Lower bounds from smaller clusters, for charges (+3, +2, −1, −2, −2) of masses (∞, 5, 2, 2, 1)

Five point charges move in continuous three-dimensional space, with H = Σ pᵢ²/2mᵢ + Σᵢ<ⱼ qᵢqⱼ/rᵢⱼ and ħ = 1. Particles 1 to 5 have charges +3, +2, −1, −2, −2 and masses ∞, 5, 2, 2, 1. E is the bottom of the spectrum. Labels such as 13 name groups of particles. Bound E by splitting H.

Bounds are rounded outwards (lower ones down, upper ones up). Gaps, and percentages of them, come from the printed numbers.

If H is split into pieces, E is at least the sum of their ground energies. An attraction −g/r with kinetic energy νk²/2, where the momentum k is conjugate to the separation, has the ground energy −g²/(2ν). An isolated pair has ν = 1/mᵢ + 1/mⱼ:
attracting pairs | g | ν | energy alone
13 | 3 | 0.5 | −9
14 | 6 | 0.5 | −36
15 | 6 | 1 | −18
23 | 2 | 0.7 | −20/7
24 | 4 | 0.7 | −80/7
25 | 4 | 1.2 | −20/3

Drop the repulsions (12, 34, 35, 45) and divide each particle's kinetic energy equally among its attractions. Rounded down, the pairs get ν₁₃ = ν₁₄ = 0.25; ν₁₅ = 0.5; ν₂₃ = ν₂₄ = 0.3166; ν₂₅ = 17/30, so E ≥ −½[9/0.25 + 36/0.25 + 36/0.5 + 4/0.3166 + 16/0.3166 + 16/(17/30)] ≥ −171.71. Better, particle 2 gives all to 24; 3 gives 0.6 to 13 and 0.4 to 23; 4 gives 0.84 to 14 and 0.16 to 24; 5 gives 0.6 to 15 and 0.4 to 25. Then ν₁₃ = 0.3; ν₁₄ = 0.42; ν₁₅ = 0.6; ν₂₃ = 0.2; ν₂₄ = 0.28; ν₂₅ = 0.4, and E ≥ −½[9/0.3 + 36/0.42 + 36/0.6 + 4/0.2 + 16/0.28 + 16/0.4] ≥ −146.43.

Any combination Σcₙpₙ with cⱼ − cᵢ = 1 (and c₁ = 0) is conjugate to the separation of i and j. A semidefinite program picks
k₁₃ = 0.07p₂ + p₃ + 0.014p₄ + 0.021p₅, ν₁₃ = 0.354
k₁₄ = 0.196p₂ + 0.04p₃ + p₄ + 0.053p₅, ν₁₄ = 0.422
k₁₅ = 0.096p₂ + 0.021p₃ + 0.019p₄ + p₅, ν₁₅ = 0.709
k₂₃ = −0.277p₂ + 0.723p₃ − 0.043p₄ − 0.059p₅, ν₂₃ = 0.268
k₂₄ = −0.555p₂ − 0.087p₃ + 0.445p₄ − 0.121p₅, ν₂₄ = 0.379
k₂₅ = −0.268p₂ − 0.04p₃ − 0.041p₄ + 0.732p₅, ν₂₅ = 0.525
To three decimals, Σνk² is 0.199p₂² + 0.499p₃² + 0.499p₄² + 0.998p₅² − 0.001p₂·p₄ + 0.001p₃·p₅ + 0.001p₄·p₅, and twice the kinetic energy is 0.2p₂² + 0.5p₃² + 0.5p₄² + p₅². Unrounded, the latter minus the former is positive semidefinite. So E ≥ −½[9/0.354 + 36/0.422 + 36/0.709 + 4/0.268 + 16/0.379 + 16/0.525] ≥ −124.57.

A triple can also keep part of a repulsion. Each takes a positive part of the kinetic form, which fixes its three ν (rounded here, with their shares of the isolated values; the rest of each is spent in triples that lack that pair). Its energy is at least inf (hφ)/φ for its Hamiltonian h and any φ > 0 (Barta). Here log φ is a polynomial of 255 terms in compactified distances, and Bernstein expansions verify the infimum. With optimized shares:
134: potential −2.16/r₁₃ − 1.26/r₁₄ + 1.88/r₃₄, with ν₁₃ = 0.27535 (55%), ν₁₄ = 0.09717 (19%), ν₃₄ = 0.28930 (29%). Its pair 13 alone would have −8.472, and the triple is above −8.536.
135: potential −0.39/r₁₃ − 0.36/r₁₅ + 0.42/r₃₅, with ν₁₃ = 0.05721 (11%), ν₁₅ = 0.04875 (4.9%), ν₃₅ = 0.12437 (8.3%). Its pair 15 alone would have −1.329, and the triple is above −1.342.
145: potential −2.22/r₁₄ − 3.84/r₁₅ + 3.36/r₄₅, with ν₁₄ = 0.1701 (34%), ν₁₅ = 0.4923 (49%), ν₄₅ = 0.5444 (36%). Its pair 15 alone would have −14.98, and the triple is above −15.087.
234: potential −0.12/r₂₃ − 0.08/r₂₄ + 0.12/r₃₄, with ν₂₃ = 0.02327 (3.3%), ν₂₄ = 0.01077 (1.5%), ν₃₄ = 0.00272 (0.27%). Its pair 23 alone would have −0.309, and the triple is above −0.314.
235: potential −1.38/r₂₃ − 1.36/r₂₅ + 1.58/r₃₅, with ν₂₃ = 0.2407 (34%), ν₂₅ = 0.2338 (19%), ν₃₅ = 0.0337 (2.2%). Its pair 25 alone would have −3.956, and the triple is above −3.991.
245: potential −0.48/r₂₄ − 0.6/r₂₅ + 0.64/r₄₅, with ν₂₄ = 0.06709 (9.6%), ν₂₅ = 0.10343 (8.6%), ν₄₅ = 0.00808 (0.54%). Its pair 25 alone would have −1.740, and the triple is above −1.755.
123: potential −0.45/r₁₃ − 0.5/r₂₃ + 0.48/r₁₂, with ν₁₃ = 0.09309 (19%), ν₂₃ = 0.11442 (16%), ν₁₂ = 0.00124 (0.62%). Its pair 23 alone would have −1.092, and the triple is above −1.299.
124: potential −2.52/r₁₄ − 3.44/r₂₄ + 3.66/r₁₂, with ν₁₄ = 0.2285 (46%), ν₂₄ = 0.4244 (61%), ν₁₂ = 0.0373 (19%). Its pair 24 alone would have −13.94, and the triple is above −14.068.
125: potential −1.8/r₁₅ − 2.04/r₂₅ + 1.86/r₁₂, with ν₁₅ = 0.3769 (38%), ν₂₅ = 0.4609 (38%), ν₁₂ = 0.0047 (2.4%). Its pair 25 alone would have −4.515, and the triple is above −5.412.
So E ≥ −8.536 − 1.342 − 15.087 − 0.314 − 3.991 − 1.755 − 1.299 − 14.068 − 5.412 ≥ −51.81.

From above, 300 correlated Gaussians give E ≤ −44.53, in ball arithmetic. Relative to that energy:
pieces | E ≥ | gap | seconds
pairs, equal shares | −171.71 | 286% | –
pairs, tuned shares | −146.43 | 229% | –
pairs, mixed momenta | −124.57 | 180% | 0.07
triples | −51.81 | 16% | 280
Thus −51.81 ≤ E ≤ −44.53, from the row for triples. Triples close 91% of the gap that pairs leave.

The rest is uncertified. The triples' own trial energies add up to −51.38, so up to about 5.9% of their gap comes from bounding them, and the rest from the splitting. With the repulsions dropped, the best triples would give about −120. In the Gaussian state the repulsion is 12.7 (12), 4.72 (34), 3.34 (35) and 9.68 (45), or 38% of the pairs' gap of 80.04. Each triple's mean in that state exceeds its bound. The last column is the loss, relative to |E|, of the best splitting without that triple and its copies.
triple | mean | excess, over all copies | loss without it
134 | −8.070 | 0.466 | 9.8%
135 | −0.786 | 0.556 | under 0.5%
145 | −13.726 | 1.361 | 22%
234 | −0.058 | 0.256 | under 0.5%
235 | −2.718 | 1.273 | 4.8%
245 | −0.612 | 1.143 | 1.3%
123 | −0.820 | 0.479 | 1.0%
124 | −13.337 | 0.731 | 37%
125 | −4.407 | 1.005 | 12%

The relaxations' optimal ⟨1/r⟩, beside the Gaussian state's:
pairs | coupling | pairs' optimum | triples' optimum | Gaussians
12 | +6 | dropped | 2.3 | 2.11
13 | −3 | 8.47 | 4.2 | 2.62
14 | −6 | 14.2 | 8.3 | 11.6
15 | −6 | 8.46 | 4.2 | 2.76
23 | −2 | 7.46 | 3.5 | 2.19
24 | −4 | 10.6 | 4.5 | 2.20
25 | −4 | 7.62 | 3.7 | 3.11
34 | +2 | dropped | 1.4 | 2.36
35 | +2 | dropped | 1.2 | 1.67
45 | +4 | dropped | 1.4 | 2.42